Is Seidl's plan optimal for three electrons with a softened Coulomb repulsion?

On a continuous line, the unit cells from x = 0 to 8 have constant densities ρ = A 0.05, B 0.25, C 0.5, D 0.7, E 0.7, F 0.5, G 0.25, H 0.05. Pairs at distance d repel with w = 1/√(d² + 2.25). V is the least mean repulsion of any plan, a joint distribution of the 3 positions with density ρ.

Bounds on V are rounded outwards (lower ones down, upper ones up), and percentages come from the printed numbers. Numbers after “at least” are rounded down, and those after “within” up, as is the constant κ.

With ∫xρ = 12 and ∫x²ρ = 55.20, the mean d² of a pair is at most (55.20 − 144/3) = 7.20, which would need a fixed centre of mass. As w is falling and convex in d², V ≥ 0.975.

The running totals of ρ are 0.05, 0.3, 0.8, 1.5, 2.2, 2.7, 2.95, 3. Seidl's plan puts particles where they reach t, t + 1 and t + 2, for t uniform in (0, 1), moving linearly through
t | positions | repulsion, at the unrounded positions
0 | 0, 3.29, 4.71 | 0.962
0.05 | 1, 3.36, 4.79 | 1.086
0.2 | 1.6, 3.57, 5 | 1.156
0.3 | 2, 3.71, 5.2 | 1.196
0.5 | 2.4, 4, 5.6 | 1.195
0.7 | 2.8, 4.29, 6 | 1.196
0.8 | 3, 4.43, 6.4 | 1.156
0.95 | 3.21, 4.64, 7 | 1.086
1 | 3.29, 4.71, 8 | 0.962
Integrating over t gives V ≤ 1.151008. The plan would be optimal if w were convex in d, but w is concave below d ≈ 1.06. The tangent at d = 1.91 stays under w down to 0, and using it on that stretch makes w convex and gives V ≥ 1.144627. The two differ because neighbours come within 1.43.

A plan on cell centres becomes a continuous one, with the same distances, when all particles slide together across their cells. This one gives V ≤ 1.192:
probability | cells | d | repulsion, rounded
0.05 | ADE | 3, 4, 1 | 0.298 + 0.234 + 0.555 = 1.087
0.25 | BDF | 2, 4, 2 | 0.400 + 0.234 + 0.400 = 1.034
0.05 | CDF | 1, 3, 2 | 0.555 + 0.298 + 0.400 = 1.253
0.15 | CEE | 2, 2, 0 | 0.400 + 0.400 + 0.667 = 1.467
0.05 | CEF | 2, 3, 1 | 0.400 + 0.298 + 0.555 = 1.253
0.25 | CEG | 2, 4, 2 | 0.400 + 0.234 + 0.400 = 1.034
0.15 | DDF | 0, 2, 2 | 0.667 + 0.400 + 0.400 = 1.467
0.05 | DEH | 1, 4, 3 | 0.555 + 0.234 + 0.298 = 1.087

For a lower bound, take any plan and round each coordinate up or down at random, independently and without bias, to a mesh of spacing h. That adds a variance of h²/6 on average, so if w″ ≤ κ the repulsion rises by at most κh²/6 for each pair, or κh²/2 in all. Here w″ peaks at d² = 3.375, and κ = 0.06 suffices. Whatever the plan, each cell's weight goes equally to its ends, giving node occupations m. So for any potential u on the nodes, the rounded plan costs at least the mesh bound, Σmu + min(repulsion − Σu), minimized over all their configurations. For h = 1, with an optimal u rounded:
x = 0, 1, 2, 3, 4, 5, 6, 7, 8: m = 0.025, 0.15, 0.375, 0.6, 0.7, 0.6, 0.375, 0.15, 0.025; u = 0, 0.144, 0.31, 0.529, 0.582, 0.529, 0.31, 0.144, 0
Rounded down, Σmu is 1.3179 and the minimum is −0.1683, with particles at 0, 3 and 5.

Finer meshes, with upper bounds from sliding plans across cells of side h (the best of which stands for V in gap/V), give
h | nodes | mesh bound | κh²/2, rounded up | V ≥ | V ≤ | gap/V | time
1 | 9 | 1.149 | 0.030 | 1.119 | 1.192 | 6.3% | <0.01 s
1/2 | 17 | 1.1482 | 0.0075 | 1.1407 | 1.1614 | 1.8% | <0.01 s
1/4 | 33 | 1.1513 | 0.0019 | 1.1494 | 1.1530 | 0.31% | <0.01 s
1/8 | 65 | 1.15101 | 0.00047 | 1.15054 | 1.15162 | 0.094% | 0.03 s
1/16 | 129 | 1.15097 | 0.00012 | 1.15085 | 1.15117 | 0.028% | 0.2 s
1/32 | 257 | 1.151013 | 0.000030 | 1.150983 | 1.151039 | 0.0049% | 1 s

The best of these bounds are 1.150983 ≤ V ≤ 1.151008, so Seidl's plan is within 0.0022%, but not proved optimal. Changing the range in w = 1/√(d² + s), and taking the better of the mesh h = 1/16 and the bounds from Seidl's plan:
s | V ≥ | V ≤ | Seidl's plan | which is
0.25 | 1.4371 | 1.4372 | 1.4372 | optimal, as the tangent at d = 0.64 leaves w unchanged at all its distances
1 | 1.3028 | 1.3029 | 1.3029 | optimal, as the tangent at d = 1.28 leaves w unchanged at all its distances
6.25 | 0.88919 | 0.88929 | 0.89496 | too high by at least 0.63%
20.25 | 0.58519 | 0.58523 | 0.59107 | too high by at least 0.99%